The quadrupole moment Θ_zz of quartet SiC⁺ from density matrices under an energy cap

SiC⁺ has a bond of 1.82 Å, with z pointing from Si to C. Ĥ is the Coulomb Hamiltonian of 7 electrons (12 more are frozen) in 8 orbitals: 5σ² 6σ² 7σ¹ 2π² of Hartree–Fock (ROHF) in cc-pVTZ, and the 3 virtual combinations closest to the STO-3G space. Its rounded integrals define a finite-basis problem, not the continuum one. Energies are in mEh, with totals counted from E(ROHF) = −326.363 Eh. The spin-averaged Fock levels are 5σ −1084 (62% on C), 6σ −735 (87% on Si), 7σ −462 (89% on C), 2π −419 (85% on C), 3π −101 (85% on Si) and 8σ 219 (65% on Si). Percentages are uncertified weights of orbitals on atoms and, below, of vectors in excitations i → a of the ROHF determinant (only the largest are listed).

ψ is the lowest of 352 ⁴A₂ states (in C₂v), and A is the quadrupole moment Θ_zz, ½Σq(3z² − r²) over all charges q, about the centre of nuclear charge (in ea₀²). Operators are projected on these states. Enclose ⟨A⟩ in ψ by semidefinite programs over the 352 elements of the spin-averaged one- and two-electron density matrices, given the electron number N, the spin S and an upper bound U on the energy. Only the mean of S² is imposed, which is weaker than working in the state of largest S_z. Bounds are rounded outwards. Widths are taken from the printed bounds; other table entries, intermediate steps and diagnostics use unrounded values.

The one-electron matrix of A has the rounded eigenvalues −10.7, −5.04, −4.81 (×2), −2.46, 0.2 (×2), 0.83, and the nuclei and frozen electrons add 27.45. Filling the unrounded ones from either end with 5 up spins and 2 down spins gives A₋ = −16.2 ≤ A ≤ A₊ = 22.5. Shell by shell, ROHF gives 27.452 (nuclei and frozen electrons) − 2×1.765 (5σ) − 2×3.539 (6σ) − 9.245 (7σ) − 2×3.408 (2π) ≈ 0.78. Every state has ⟨O†O⟩ ≥ 0 for O ~ aa (D), a†a† (Q) and a†a (G), and ⟨O†O + OO†⟩ ≥ 0 for aaa (T1) and a†aa (T2). For O ~ a†a that keep its spin and spatial symmetry, the eigenstate ψ also obeys 8 Brillouin equations ⟨[Ĥ, O]⟩ = 0 (B) and, being the lowest, stability, ⟨[O†, [Ĥ, O]]⟩ ≥ 0 (St). So ⟨A⟩ lies between the extremes of A over all density matrices that pass these tests and have ⟨Ĥ⟩ ≤ U; no gap is needed. With U = −57.74, from full CI, verified dual solutions give these intervals, whose widths are in units of 0.627, the distance from ROHF's 0.780 to the uncertified true 1.407:
conditions | largest block | seconds | energy ≥ | ⟨A⟩ | width
D and occupations ≤ 2 | 16 | 0.52 | −2032 | [−16.8, 23.0] | 63
DQ | 16 | 0.52 | −1273 | [−8.9, 16.9] | 41
DQG | 24 | 1.2 | −104 | [−1.7, 5.3] | 11
DQG + B | 24 | 1.2 | −104 | [0.1, 4.2] | 6.5
DQG + T1 + T2 | 160 | 25 | −67.6 | [−0.1, 3.2] | 5.3
DQG + T1 + T2 + B | 160 | 24 | −67.6 | [0.9, 2.5] | 2.6

B removes 41% of the DQG width. It cannot raise the energy bound, since the relaxed set is closed under orbital rotations. T1 and T2 take the distance from that bound to U from 46.26 to 9.86, for which a square-root law predicts a width of 7×√(9.86/46.26) ≈ 3.2; it is 3.3. Keeping occupations between 0 and 2, DQG + B gives [−1.2, 5.5] without D, [−1.1, 4.9] without Q and [−6.8, 14.1] without G.

On states of this N and S, with the squares O†O sorted by O's spin, the DQG certificates read, with rounded multipliers, A + 1.7 ⪰ 0.0383(U − Ĥ) + squares, whose mean in ψ includes 46% from singlet G, 17% from singlet Q and 15% from singlet D; and 5.3 − A ⪰ 0.0425(U − Ĥ) + squares, whose mean in ψ includes 55% from singlet G, 16% from singlet D and 13% from triplet G. DQG's extreme one-electron density matrices (uncertified) differ most in:
element | of A | at the minimum | in ψ | at the maximum
6σ–8σ | 2.39 | −0.126 | 0.030 | 0.174
2π–3π | 2.25 | −0.004 | 0.071 | 0.250
7σ | −9.25 | 1.117 | 1.027 | 0.916
6σ | −3.54 | 1.838 | 1.909 | 1.647
The minimum has |⟨[Ĥ, O]⟩| = 240 for the rotation of 6σ into 8σ, and a violated doublet T2 condition, led by a†(2π) a(6σ) a(3π). The maximum has |⟨[Ĥ, O]⟩| = 200 for the rotation of 6σ into 8σ, and a violated doublet T2 condition, led by a†(2π) a(2π) a(3π).

Looser caps give these intervals, beside the extremes over genuine states under the same cap:
cap U | all ⁴A₂ states (uncertified) | DQG | DQG + B | DQG + B + St
none | – | [−16.2, 24.3] | [−12.7, 20.2] | [−6.5, 14.4]
0 (ROHF) | [−2.4, 5.1] | [−3.5, 7.4] | [−1.2, 5.8] | [−1.2, 5.8]
−54.3 (CISD) | [0.5, 2.3] | [−1.8, 5.5] | [0.0, 4.3] | [0.0, 4.3]
−57.74 (full CI) | [1.385, 1.430] | [−1.7, 5.3] | [0.1, 4.2] | [0.1, 4.2]

With no cap, B and St leave 52% of DQG's interval, and B alone 81%. The ROHF value, 0.78, is first excluded by DQG + T1 + T2 + B, and that proves that correlation in this space raises ⟨A⟩ by 0.1 to 1.8 ea₀². ⟨A⟩ is positive, as DQG + B is the first to prove.